The hyperfine ground state of an organic radical with 16 nuclei

A spin 1/2, S₁, has H = Σ A S₁·I (model values, MHz) with 1 × ³¹P (I = 1/2, A = 12), 1 × ¹H (I = 1/2, A = 6), 9 × ¹H (I = 1/2, A = 3), 2 × ¹H (I = 1/2, A = −4) and 3 × ¹H (I = 1/2, A = −10). Bound the lowest energy E₀.

Bounds are rounded outwards (lower ones down, upper ones up), term by term in the sums for δ. Errors come from the printed bounds.

E₀ is at least the sum of the minima of H's parts, and for spins a ≤ b a dot product lies between −a(b+1) and ab. Nucleus by nucleus, E₀ ≥ −12×(1/2)×(1/2 + 1) − 6×(1/2)×(1/2 + 1) − 9×3×(1/2)×(1/2 + 1) − 2×4×(1/2)×(1/2) − 3×10×(1/2)×(1/2) = −43.25.

Call the groups' total spins S₂ to S₆. A star of bonds has no sign problem, so by Perron–Frobenius the ground state has each at its largest size, K = 1/2 for S₂, 1/2 for S₃, 9×1/2 = 9/2 for S₄, 2×1/2 = 1 for S₅ and 3×1/2 = 3/2 for S₆. Lieb–Mattis gives its total spin, S = |1/2 + 1/2 + 9/2 − 1 − 3/2 − 1/2| = 5/2. The collinear state gives E₀ ≤ −(1/2)×(12×1/2 + 6×1/2 + 3×9/2 + 4×1 + 10×3/2) = −20.75, and group by group E₀ ≥ −12×(1/2)×(1/2 + 1) − 6×(1/2)×(1/2 + 1) − 3×(1/2)×(9/2 + 1) − 4×(1/2)×1 − 10×(1/2)×(3/2) = −31.25.

Slice the couplings into nested layers, each with one coupling to a sum of spins S(…):
  6 S₁·S₂ ≥ −6×(1/2)×(1/2 + 1) = −4.5
  3 S₁·S(2,3) ≥ −3×(1/2)×(1 + 1) = −3
  3 S₁·S(2,3,4) ≥ −3×(1/2)×(11/2 + 1) = −9.75
  −4 S₁·S₅ ≥ −4×(1/2)×1 = −2
  −10 S₁·S₆ ≥ −10×(1/2)×(3/2) = −7.5
So E₀ ≥ −26.75.

The negative couplings give at least −9.5, and the positive ones can be treated better. For spin 1/2 and A > 0 the ground state has every group up and the central spin down, mixed with single flip-flops. Its energy is −ΣAK/2 − δ, where the secular equation reads δ = Σ A²K/(2ΣAK + 2δ − A). Here 2ΣAK = 45 and A²K = 12²×1/2 = 72, 6²×1/2 = 18, 3²×9/2 = 40.5. The right side falls with δ, so upper and lower bounds alternate, starting from half the largest A:
  δ ≤ 6 gives δ ≥ 72/45 + 18/51 + 40.5/54 ≥ 1.6 + 0.352 + 0.75 = 2.702
  δ ≥ 2.702 gives δ ≤ 72/38.404 + 18/44.404 + 40.5/47.404 ≤ 1.875 + 0.406 + 0.855 = 3.136
  δ ≤ 3.136 gives δ ≥ 72/39.272 + 18/45.272 + 40.5/48.272 ≥ 1.8333 + 0.3975 + 0.8389 = 3.0697
  δ ≥ 3.0697 gives δ ≤ 72/39.1394 + 18/45.1394 + 40.5/48.1394 ≤ 1.8396 + 0.3988 + 0.8414 = 3.0798
So E₀ ≥ −9.5 − (45/4 + 3.0798) = −23.8298.

From above, couple spins of sizes a and b to c (a ⊗ b → c), step by step. In a coupled state Sᵢ acts as gᵢS(X) (projection theorem), with g = 1 at first. Joining X to Y adds the energy G times the product S(X)·S(Y), where G = Σ A gᵢgⱼ over the bonds between them:
  Align S(1,5,6) to 3: g = 1/6 for spin 1/2, 1/3 for spin 1 and 1/2 for spin 3/2, inner bonds −4×0.5 − 10×0.75 = −9.5.
  Align S(3,4) to 5: g = 1/10 for spin 1/2 and 9/10 for spin 9/2.
  S(1,5,6) with S₂, 3 ⊗ 1/2 → 5/2: product (8.75 − 12 − 0.75)/2 = −2, G = 12×(1/6) = 2, energy −4; g scales by (12 − 2)/8.75 = 8/7 and −1/7.
  S(1,2,5,6) with S(3,4), 5/2 ⊗ 5 → 5/2: product (8.75 − 8.75 − 30)/2 = −15, G = 6×(1/10)×(4/21) + 3×(4/21)×(9/10) = 22/35, energy −66/7.
So E₀ ≤ −9.5 − 4 − 66/7 = −321/14, with S = 5/2.

Diagonalizing 90 states certifies −23.396 ≤ E₀ ≤ −23.395 MHz. Measured from the upper end, and relative to the 2.645 that it gains below the collinear state, the errors are 751% for nuclei, 297% for groups, 127% for layers, 16% for δ and 18% for the coupled state. At total Sᶻ = 5/2, ⟨Sᶻ⟩ ≈ −0.337 for S₁, 0.347 for S₂, 0.388 for S₃, 3.870 for S₄, −0.711 for S₅ and −1.057 for S₆.